Bose–Bose mixture on the chain of fused hexagons at filling 1/2 + 1/2

Each site of the infinite chain of fused hexagons (two legs ABAB…, with rungs between the A sites) holds any number of bosons a and b, with n = n_a + n_b. An A site (1/2 of all) has 2 leg bonds and 1 rung bond, and a B site has 2 leg bonds.
H = −Σ_leg K_ij − 2 Σ_rung K_ij + Σ u_i, with K_ij = a_i†a_j + ¼b_i†b_j + h.c. and u = (3/2)n_a(n_a − 1) + (3/2)n_b(n_b − 1) + (9/2)n_a n_b.
Bound e, the lowest energy per site at mean density ⟨n_a⟩ = 1/2 and ⟨n_b⟩ = 1/2.

Bounds and percentage ranges are rounded outwards (lower ends down, upper ends up). Gaps and other percentages come from the printed numbers.

Anderson's bound writes H as a sum of overlapping cluster Hamiltonians h, each at least its lowest level. A chemical potential handles the density: replacing u by v = u + 1.21n_a − 0.64n_b shifts e by 0.285. Each h conserves N = Σ n, so small N can be diagonalized (levels at or near the minimum are rounded down, to certified floors). For the tail of large N, h is bounded by a sum of one-site floors, since K_ij ≤ κ_i + κ_j with κ = n_a + ¼n_b, and minimizing over the composition gives u ≥ (3/2)n² − (3/2)n. Of the coefficients of n_a and n_b, the lower is used for n.
A leg bond, from A to B, has h = −K₁₂ + ¼v₁ + ½v₂. On |0, ab⟩, |b, a⟩, |a, b⟩, |ab, 0⟩ it is [2.535, −1/4, −1, 0; −1/4, 0.445, 0, −1; −1, 0, −0.0175, −1/4; 0, −1, −1/4, 1.2675]. For N = 0…3 the lowest levels, with their (N_a, N_b), are 0, −0.558 (1, 0), −0.6747 (0, 2), −0.304 (3, 0). For whole n the floor is 0.375n² − 1.0725n ≥ n − 2.8425 on A and 0.75n² − 1.32n ≥ n − 1.64 on B, so h ≥ N − 4.4825, which is at least −0.4825 from N = 4 on.
A rung bond has h = −2K₁₂ + ½(v₁ + v₂). On |a, b⟩, |ab, 0⟩ (symmetrized) it is [0.285, −5/2; −5/2, 2.535]. For N = 0…4 the lowest levels, with their (N_a, N_b), are 0, −1.395 (1, 0), −2.1098 (2, 0), −2.1095 (3, 0), −1.384 (4, 0). For whole n the floor is 0.75n² − 2.145n ≥ 2n − 5.685 on each end, so h ≥ 2N − 11.37, which is at least −1.37 from N = 5 on.
So e ≥ −0.285 − 0.6747 + 1/4 × (−2.1098) ≥ −1.488.

For the star of bonds around an A site, let h be 0.91u + 0.33n_a − 0.96n_b at the centre, plus the mean of u + 1.09n_a − 0.89n_b − 2K over its 2 leg neighbours, plus 0.09u + 0.76n_a + 0.07n_b − K for its rung neighbour. For N = 0…9 the lowest levels, with their (N_a, N_b), are 0, −1.267 (1, 0), −1.927 (2, 0), −2.218 (3, 0), −2.2241 (4, 0), −2.003 (0, 5), −1.589 (0, 6), −0.987 (0, 7), −0.212 (0, 8), 0.726 (0, 9). For whole n the floor is 1.365n² − 4.035n ≥ 0.6n − 3.81 on the centre, 0.75n² − 1.445n ≥ 0.6n − 1.295 on each of 2 tips and 0.135n² − 0.375n ≥ 0.6n − 1.74 on one tip, so h ≥ 0.6N − 8.14, which is at least −2.14 from N = 10 on. The stars add up to H with u replaced by u + 1.09n_a − 0.89n_b, so e ≥ −0.1 + 1/2 × (−2.2241) ≥ −1.213.

Trial states bound e from above. The best Gutzwiller product of one-site states that was found without phase separation has probabilities P(0), P(1), … ≈ 0.235, 0.555, 0.189, 0.020, 0.001, <0.001, … with |⟨a⟩| = 0.82 and |⟨b⟩| = 0.43 on A, and 0.116, 0.770, 0.110, 0.004, <0.001, … with |⟨a⟩| = 0.44 and |⟨b⟩| = 0.54 on B. From its unrounded amplitudes, on-site energy 0.6713 and hopping −1.548 give e ≤ −0.876. Products of clusters of 2 and 1 sites, holding all the rung bonds, give −0.922. Matrix-product states of bond dimension 2, 4 and 8 give −0.946, −0.972 and −1.090. Separating the species, each at density 1, in a matrix-product state, gives 1/2 × (−2.076) + 1/2 × (−0.167), or e ≤ −1.121.

In the table, a cluster's bonds first have equal weights within a class, each with its share of its ends. Then each u, n_a, n_b and bond gets its own weight. The chemical potential is optimized for every entry. Sectors up to the listed N (lower for a row's smaller clusters) are certified one by one, on symmetric states, which hold the lowest level by Perron–Frobenius. Gaps from the reweighted bounds to −1.121 are relative to T = 1.64, the size of the hopping energy in the phase-separated state.
clusters | sites | N ≤ | states in the largest sector | e ≥ (equal) | e ≥ (reweighted) | gap | seconds
bonds | 2, 2 | 18 | 100 | −1.486 | −1.351 | 14% | 3
pairs of adjacent bonds of one class + rung bonds | 3, 3, 2 | 8 | 117 | −1.428 | −1.265 | 8.8% | 0.8
stars | 4, 3 | 13 | 5200 | −1.302 | −1.208 | 5.3% | 11

Once averaged over the lattice's symmetries, a state has the same ⟨n⟩, ⟨u⟩ and ⟨K⟩ throughout each class, and reweighting exploits that. The optimum of the equally weighted stars has these uncertified averages (leaving out a cluster whose bonds' best weights are nearly 0, where any missing share lies):
part | averages | its best share of the class's u or K
α: 1 A site of degree 3 | ⟨n⟩ = 1.12, ⟨u⟩ = 0.97 | 0.90
β: 2 B sites of degree 1 | ⟨n⟩ = 0.81, ⟨u⟩ = 0.28 | 0.98
γ: 1 A site of degree 1 | ⟨n⟩ = 1.21, ⟨u⟩ = 1.10 | 0.10
2 leg bonds α–β | ⟨K⟩ = 1.44 | 0.99
1 rung bond α–γ | ⟨K⟩ = 1.91 | 1.00
After reweighting, ⟨u⟩ = 0.77 on A sites, ⟨u⟩ = 0.25 on B sites, ⟨K⟩ = 1.05 on leg bonds and ⟨K⟩ = 1.33 on rung bonds. Leaving the weights of n, of u or of the bonds unoptimized gives −1.224, −1.225 or −1.216. With all weights free, also making equivalent sites agree on every P(n) up to n = 4 gives −1.207. Thus −1.207 ≤ e ≤ −1.121, and the Gutzwiller bound is too high by 14% to 21% of T.

With the hopping scaled by s, using reweighted pairs of adjacent bonds of one class + rung bonds:
s | e ≥ | Gutzwiller e ≤
1/4 | −0.137 | −0.002
1/2 | −0.454 | −0.194
3/4 | −0.842 | −0.508
5/4 | −1.711 | −1.277
3/2 | −2.170 | −1.699
2 | −3.116 | −2.585
As e is concave in s, the true hopping energy at s = 1 is at least (−3.116 + 1.121)/1 = −1.995 and at most (−1.121 + 0.454)/0.5 = −1.334.